Casimir bounds for Ni₁₂ as a 12-site fragment of the honeycomb lattice

All 12 sites are Ni²⁺ (s = 1). H = Σ J Sᵢ·Sⱼ over 12 bonds (model values, cm⁻¹):
J = 10 on 1–2, 1–4, 3–4, 9–10, 10–11, 11–12
J = 4 on 3–6, 4–7, 5–6, 6–9, 7–8, 7–10
Bound E₀, the lowest of its 531,441 energies, by splitting H into solvable pieces.

Bounds are rounded outwards (lower ones down, upper ones up). Gaps, the slack and its shares come from the printed numbers.

If H is a sum of pieces, E₀ is at least the sum of their lowest eigenvalues. S(A) sums the spins on the sites A, so S(A)² = Σ s(s+1) + 2Σ Sᵢ·Sⱼ. Two such spins of sizes a and b, coupled to c (written a ⊗ b → c), have S(A)·S(B) = [c(c+1) − a(a+1) − b(b+1)]/2. Images are under (1 11)(2 12)(3 9)(4 10).

Minimizing each bond, E₀ ≥ −6×10×1×(1 + 1) − 6×4×1×(1 + 1) = −168. That would need S₄·S(1,3,7) = −3×2 = −6, below its minimum −4.

A star is a site with some of its neighbours. A linear program shares the couplings among stars:
  4 S₆·S(3,5,9) ≥ −4×1×(3 + 1) = −16
  4 S₇·S(4,8,10) ≥ −4×1×(3 + 1) = −16
  10 S₁·S(2,4) ≥ −10×1×(2 + 1) = −30; likewise S₁₁·S(10,12)
  10 S₃·S₄ ≥ −10×1×(1 + 1) = −20; likewise S₉·S₁₀
So E₀ ≥ −16 − 16 − 2×30 − 2×20 = −132.

Any state's mean energy bounds E₀ from above. A collinear state with 2, 4, 6, 8, 10, 12 down satisfies every bond and gives −6×10 − 6×4 = −84. In a coupled state Sᵢ acts as gᵢS(A) (projection theorem), with g = 1 at first. Joining A to B adds the energy K times the product S(A)·S(B), where K = Σ J gᵢgⱼ over the bonds between them:
  Align S(2,4) to 2: g = 1/2.
  Align S(3,5) to 2: g = 1/2.
  Align S(9,11) to 2: g = 1/2.
  Align S(10,12) to 2: g = 1/2.
  S(3,5) with S₆, 2 ⊗ 1 → 1: product (2 − 6 − 2)/2 = −3, K = 2×4×(1/2) = 4, energy −12; g scales by (6 − 3)/2 = 3/2 and −1/2.
  S₁ with S(2,4), 1 ⊗ 2 → 1: product (2 − 2 − 6)/2 = −3, K = 2×10×(1/2) = 10, energy −30; g scales by (2 − 3)/2 = −1/2 and 3/2.
  S₇ with S₈, 1 ⊗ 1 → 0: product (0 − 2 − 2)/2 = −2, K = 4, energy −8.
  S(9,11) with S(10,12), 2 ⊗ 2 → 0: product (0 − 6 − 6)/2 = −6, K = 3×10×(1/2)×(1/2) = 7.5, energy −45.
  S(1,2,4) with S(3,5,6), 1 ⊗ 1 → 0: product (0 − 2 − 2)/2 = −2, K = 10×(3/4)×(3/4) = 5.625, energy −11.25.
So E₀ ≤ −12 − 30 − 8 − 45 − 11.25 = −106.25, with S = 0.

method | certified E₀ | relative gap to −116.90
12 bonds | ≥ −168.00 | 44%
+ 20 stars | ≥ −132.00 | 13%
+ mixtures of S(A)², S(B)², S(A)·S(B) on pairs, ≤ 6 connected sites, stars or bicliques (0.2 s) | ≥ −132.00 | 13%
SDP, ⟨O†O⟩ ≥ 0 for O linear in the spins (38 moments, <0.1 s) | ≥ −168.01 | 44%
SDP, O quadratic (1185 moments, 1 s) | ≥ −117.95 | 0.90%
collinear | ≤ −84.00 | 28%
coupled | ≤ −106.25 | 9.1%
matrix-product state (80 multiplets kept, S = 0, 0.8 s) | ≤ −116.90 | 0

Uncertified ⟨Sᵢ·Sⱼ⟩, averaged over images, in the matrix-product state (coupled state in brackets): −1.715 (−1.500) on 1–2, −1.165 (−1.500) on 1–4, −1.563 (−1.313) on 3–4, −1.020 (−0.750) on 3–6, −0.854 (0.000) on 4–7, −1.594 (−1.500) on 5–6, −1.673 (−2.000) on 7–8. The last split's slack, −116.9 + 132 = 15.1, divides among its pieces by how far their means in that state (from unrounded correlations) exceed their minima:
piece | mean | minimum | share with images
10 S₃·S₄ | −15.63 | −20 | 58%
4 S₇·S(4,8,10) | −13.5 | −16 | 17%
10 S₁·S(2,4) | −28.8 | −30 | 16%
4 S₆·S(3,5,9) | −14.54 | −16 | 10%
Rounding makes the shares total 101%.